Flux 0 or π in the spinless t–V model on a two-dimensional net with triangles, four-rings and four sites per cell

Spinless fermions move on an infinite two-dimensional lattice with sites A, B, C and D in each cell. Each cell's bonds, with the far end's cell offset in brackets, are of five types:
  α: A–B
  β: A–C, B–C
  γ: C–D, D–C(1,1)
  δ: D–D(0,1)
  ζ: D–D(1,1)
Coordination numbers are 2 for A and B, 4 for C, and 6 for D.

  H = Σ_bonds [−t T_ij + V n_i n_j],

with T_ij = c†_i c_j + h.c. and n_i = c†_i c_i. Here t = 1 and V = 6. In a second model t has the opposite sign on A–C, in every cell. Which has the lower ground-state energy per site e, at n = 1/4, 1/2 and 3/4 fermions per site?

Bounds are rounded outwards (lower ones down, upper ones up). Gaps come from the printed numbers.

Only the product of signs around a ring matters. The mean diagonal element of the k-th power of the matrix −t_ij sums closed walks of k steps. For k = 2 to 5 it is 3.5, −3, 28.5 and −50 in the first model, and 3.5, 0, 28.5 and −25 in the second, so rings of three sites tell them apart.

Lower bounds come from Anderson's argument. In a symmetry-averaged state equivalent terms have equal means, so one cell of H − μ Σ n_i has the same mean as any cluster operator h with the same total coefficient for each type of term. That mean is at least the lowest level of h over all particle numbers. The equivalent sites are A ~ B. In the second model the symmetries may change signs of c, so within a type a hopping on a reversed bond counts with a minus sign. The coefficients are optimized on the sites D00 D01 A11 B11 C11 D11, and then on D00 D10 A11 B11 C11 D11 D12 A22 B22 C22 D22 C33 D33, in 3 s a point. Sites are named by position, so B10 is site B of cell (1,0). Upper bounds are from mean-field states or strips in matrix-product states of bond dimension up to 64. The gap between the two is given relative to the energy that the upper bound gains over uncorrelated sites, filled at random.

For the first model at n = 1/2, with sites numbered from 1 as listed, the coefficients on six sites, at μ = 7.31, round to
  h = −T_34 − 2(T_35 + T_45)/2 − 1.4 T_15 − 0.6 T_56 − T_12 − T_16 + 6 n_3 n_4 + 12(n_3 n_5 + n_4 n_5)/2 + 6.26 n_1 n_5 + 5.74 n_5 n_6 + 6 n_1 n_2 + 6 n_1 n_6 − 14.62(n_3 + n_4)/2 − 7.31 n_5 − 3.31 n_1 − 1.63 n_2 − 2.37 n_6.
With 0, 1, 2, … fermions the lowest levels are about 0.00, −9.47, −13.393, −13.397, −13.394, −4.84, 12.76. The proved minimum gives e ≥ [−13.3966 + 7.31 × 2]/4 ≥ 0.305. A separate certificate, not shown, has less rounded coefficients, and its own minimum over all particle numbers gives 0.306.

For the second, the coefficients on six sites, at μ = 6.91, round to
  h = −T_34 + T_35 − T_45 − 1.8 T_15 − 0.2 T_56 − T_12 − T_16 + 6 n_3 n_4 + 6 n_3 n_5 + 6 n_4 n_5 + 6.09 n_1 n_5 + 5.91 n_5 n_6 + 6 n_1 n_2 + 6 n_1 n_6 − 6.91 n_3 − 6.91 n_4 − 6.91 n_5 − 2.87 n_1 − 1.19 n_2 − 2.85 n_6.
The levels are about 0.00, −8.38, −12.656, −12.652, −12.653, −3.98, 14.36. The proved minimum gives e ≥ [−12.6561 + 6.91 × 2]/4 ≥ 0.290. A separate certificate with less rounded coefficients gives 0.291.

The table's other lower bounds, including all those on 13 sites, come from separate certificates that are not shown. Unless stated otherwise, what follows uses the better lower bound in each row.
n | model | lower bound, 6 sites | lower bound, 13 sites | upper bound | uncorrelated sites | gap
1/4 | first | −0.700 | −0.598 | −0.563 | 0.656 | 2.9%
1/4 | second | −0.597 | −0.438 | −0.366 | 0.656 | 7.0%
1/2 | first | 0.306 | 0.453 | 0.497 | 2.625 | 2.1%
1/2 | second | 0.291 | 0.456 | 0.515 | 2.625 | 2.8%
3/4 | first | 3.336 | 3.532 | 3.617 | 5.906 | 3.7%
3/4 | second | 3.329 | 3.526 | 3.613 | 5.906 | 3.8%

The second energy minus the first lies, at
  n = 1/4: between −0.438 + 0.563 = 0.125 and −0.366 + 0.598 = 0.232, so the first model is lower.
  n = 1/2: between 0.456 − 0.497 = −0.041 and 0.515 − 0.453 = 0.062, so these bounds do not decide. The trial energies differ by 0.018.
  n = 3/4: between 3.526 − 3.617 = −0.091 and 3.613 − 3.532 = 0.081, so these bounds do not decide. The trial energies differ by −0.004.
The 6-site bounds decide none of these.